Casimir bounds for a Heisenberg magnet on a graph of five sites and six bonds

Site i has spin sᵢ and spin vector Sᵢ (ħ = 1). Enclose the lowest eigenvalue E₀ of
  (a) H = S₁·S₂ + S₁·S₃ + S₂·S₃ + S₂·S₄ + S₃·S₄ + S₄·S₅, with spin 1/2 on sites 1, 2 and 3; 5/2 on sites 4 and 5
  (b) H = S₁·S₂ + S₁·S₃ + 2S₂·S₃ + 2S₂·S₄ + 2S₃·S₄ + S₄·S₅, with all spins 1/2
  (c) H = S₁·S₂ + S₁·S₃ + 5S₂·S₃ + S₂·S₄ + 5S₃·S₄ + S₄·S₅, with all spins 1/2

Bounds are rounded outwards (lower ones down, upper ones up). Percentages come from the rounded numbers as printed.

(a) Giving each term its own lowest eigenvalue, E₀ ≥ −29/2. Larger blocks can do better, and the addition of angular momenta solves some of them.

If the spins of two groups of sites add up to p ≥ q, the scalar product of their spin vectors is at least −q(p + 1). Allowing stars (a site with some of its neighbours), write H as the sum of the left sides in
  (1/2)S₄·S₅ ≥ −(1/2)·(5/2)·(7/2) = −35/8
  (1/2)S₁·(S₂ + S₃) ≥ −(1/2)·(1/2)·2 = −1/2
  (1/2)S₂·(S₁ + S₃ + S₄) ≥ −(1/2)·(1/2)·(9/2) = −9/8
  (1/2)S₃·(S₁ + S₂ + S₄) ≥ −9/8
  (1/2)S₄·(S₂ + S₃ + S₅) ≥ −(1/2)·(5/2)·(9/2) = −45/8
The shared terms add up: 1/2 + 1/2 = 1 for S₄·S₅, S₁·S₂, S₁·S₃, S₂·S₃, S₂·S₄, S₃·S₄. So E₀ ≥ −51/4 = −12.75.

Over all pairs of a group with total spin S, Σ Sᵢ·Sⱼ = [S(S+1) − Σ sᵢ(sᵢ+1)]/2. Allowing fully connected groups, write H as the sum of the left sides in
  S₄·(S₂ + S₃ + S₅) ≥ −(5/2)·(9/2) = −45/4
  S₁·S₂ + S₁·S₃ + S₂·S₃ ≥ (3/4 − 3·(3/4))/2 = −3/4
So E₀ ≥ −12. Allowing bipartite blocks (two groups with every bond between them) gains nothing.

For an upper bound, take the state with
  S₂ + S₃ + S₅ (spin 7/2) and S₁ + S₄ (spin 3) coupled to spin 1/2 up, with scalar product −27/2 and ⟨S₁ᶻ⟩ = −1/6, ⟨S₂ᶻ⟩ = ⟨S₃ᶻ⟩ = 3/14, ⟨S₄ᶻ⟩ = −5/6, ⟨S₅ᶻ⟩ = 15/14
In a group of sites at its largest spin p, Sᵢ acts as sᵢ/p times the group's spin, and an inner bond gives sᵢsⱼ. The moments follow from a rule: if spins p and q are coupled to total spin S with Sᶻ = S, the first has the mean z component [S(S+1) + p(p+1) − q(q+1)]/(2S + 2). This gives ⟨H⟩ = −9/28 − 9/28 + 1/4 − 45/28 − 45/28 − 225/28 = −163/14 ≤ −11.6428.

Hence −12 ≤ E₀ ≤ −11.6428, a gap of 3.1% of the trial energy's depth below the spectrum's mean (at 0). Numerically (uncertified) E₀ ≈ −11.7519, so the lower bound has 69% of the slack.

(b) Term by term, E₀ ≥ −27/4.

Allowing stars, write H as the sum of the left sides in
  S₂·(S₁ + S₃ + S₄) ≥ −(1/2)·(5/2) = −5/4
  S₃·(S₁ + S₂ + S₄) ≥ −5/4
  S₄·(S₂ + S₃ + S₅) ≥ −5/4
Here 1 + 1 = 2 for S₂·S₃, S₂·S₄, S₃·S₄. So E₀ ≥ −15/4 = −3.75.

Allowing fully connected groups, write H as the sum of the left sides in
  S₄·(S₂ + S₃ + S₅) ≥ −5/4
  S₁·S₂ + S₁·S₃ + S₂·S₃ ≥ −3/4
  S₂·S₃ + S₂·S₄ + S₃·S₄ ≥ −3/4
Here 1 + 1 = 2 for S₂·S₄, S₃·S₄, S₂·S₃. So E₀ ≥ −11/4 = −2.75. Allowing bipartite blocks gains nothing.

For an upper bound, take 2a + 2b − c, where a = (1,2)(3,4), b = (1,3)(2,4), c = (1,2)(4,5) are products of singlets (↑↓ − ↓↑)/√2, with the free spin up. Between two of them, Sᵢ·Sⱼ is −3/4 or 3/4 times the overlap if their bonds link i to j in an odd or even number of steps, and otherwise 0. So
  ⟨a|H|a⟩ = (3/4)(−1 − 2) = −9/4
  ⟨a|b⟩ = 1/2, ⟨a|H|b⟩ = (3/8)(−1 − 1 + 2 − 2 − 2) = −3/2
  ⟨a|c⟩ = −1/2, ⟨a|H|c⟩ = (−3/8)(−1 − 2 − 1) = 3/2
  ⟨b|H|b⟩ = (3/4)(−1 − 2) = −9/4
  ⟨b|c⟩ = −1/4, ⟨b|H|c⟩ = (−3/16)(−1 − 1 + 2 − 2 − 2 − 1) = 15/16
  ⟨c|H|c⟩ = (3/4)(−1 − 1) = −3/2
and ⟨H⟩ = [4·(−9/4) + 8·(−3/2) − 4·(3/2) + 4·(−9/4) − 4·(15/16) − 3/2]/[4 + 8·(1/2) − 4·(−1/2) + 4 − 4·(−1/4) + 1] = −165/64 ≤ −2.5781.

Hence −2.75 ≤ E₀ ≤ −2.5781, a gap of 6.7% of the trial energy's depth below the spectrum's mean (at 0). Numerically E₀ ≈ −2.6008, so the lower bound has 87% of the slack.

(c) Term by term, E₀ ≥ −21/2.

Allowing stars, write H as the sum of the left sides in
  S₂·(S₁ + S₃ + S₄) ≥ −5/4
  3S₃·(S₂ + S₄) ≥ −3·(1/2)·2 = −3
  S₃·(S₁ + S₂ + S₄) ≥ −5/4
  S₄·(S₃ + S₅) ≥ −(1/2)·2 = −1
Here 1 + 3 + 1 = 5 for S₂·S₃; 3 + 1 + 1 = 5 for S₃·S₄. So E₀ ≥ −13/2 = −6.5.

Allowing fully connected groups, write H as the sum of the left sides in
  3S₃·(S₂ + S₄) ≥ −3
  S₄·(S₃ + S₅) ≥ −1
  S₁·S₂ + S₁·S₃ + S₂·S₃ ≥ −3/4
  S₂·S₃ + S₂·S₄ + S₃·S₄ ≥ −3/4
Here 3 + 1 + 1 = 5 for S₂·S₃, S₃·S₄. So E₀ ≥ −11/2 = −5.5. Allowing bipartite blocks gains nothing.

For an upper bound, take 3a − 2b, where a = (2,3)(4,5), b = (2,5)(3,4). So
  ⟨a|H|a⟩ = (3/4)(−5 − 1) = −9/2
  ⟨a|b⟩ = −1/2, ⟨a|H|b⟩ = (−3/8)(−5 + 1 − 5 − 1) = 15/4
  ⟨b|H|b⟩ = (3/4)(−5) = −15/4
and ⟨H⟩ = [9·(−9/2) − 12·(15/4) + 4·(−15/4)]/[9 − 12·(−1/2) + 4] = −201/38 ≤ −5.2894.

Hence −5.5 ≤ E₀ ≤ −5.2894, a gap of 4.0% of the trial energy's depth below the spectrum's mean (at 0). Numerically E₀ ≈ −5.3414, so the lower bound has 75% of the slack.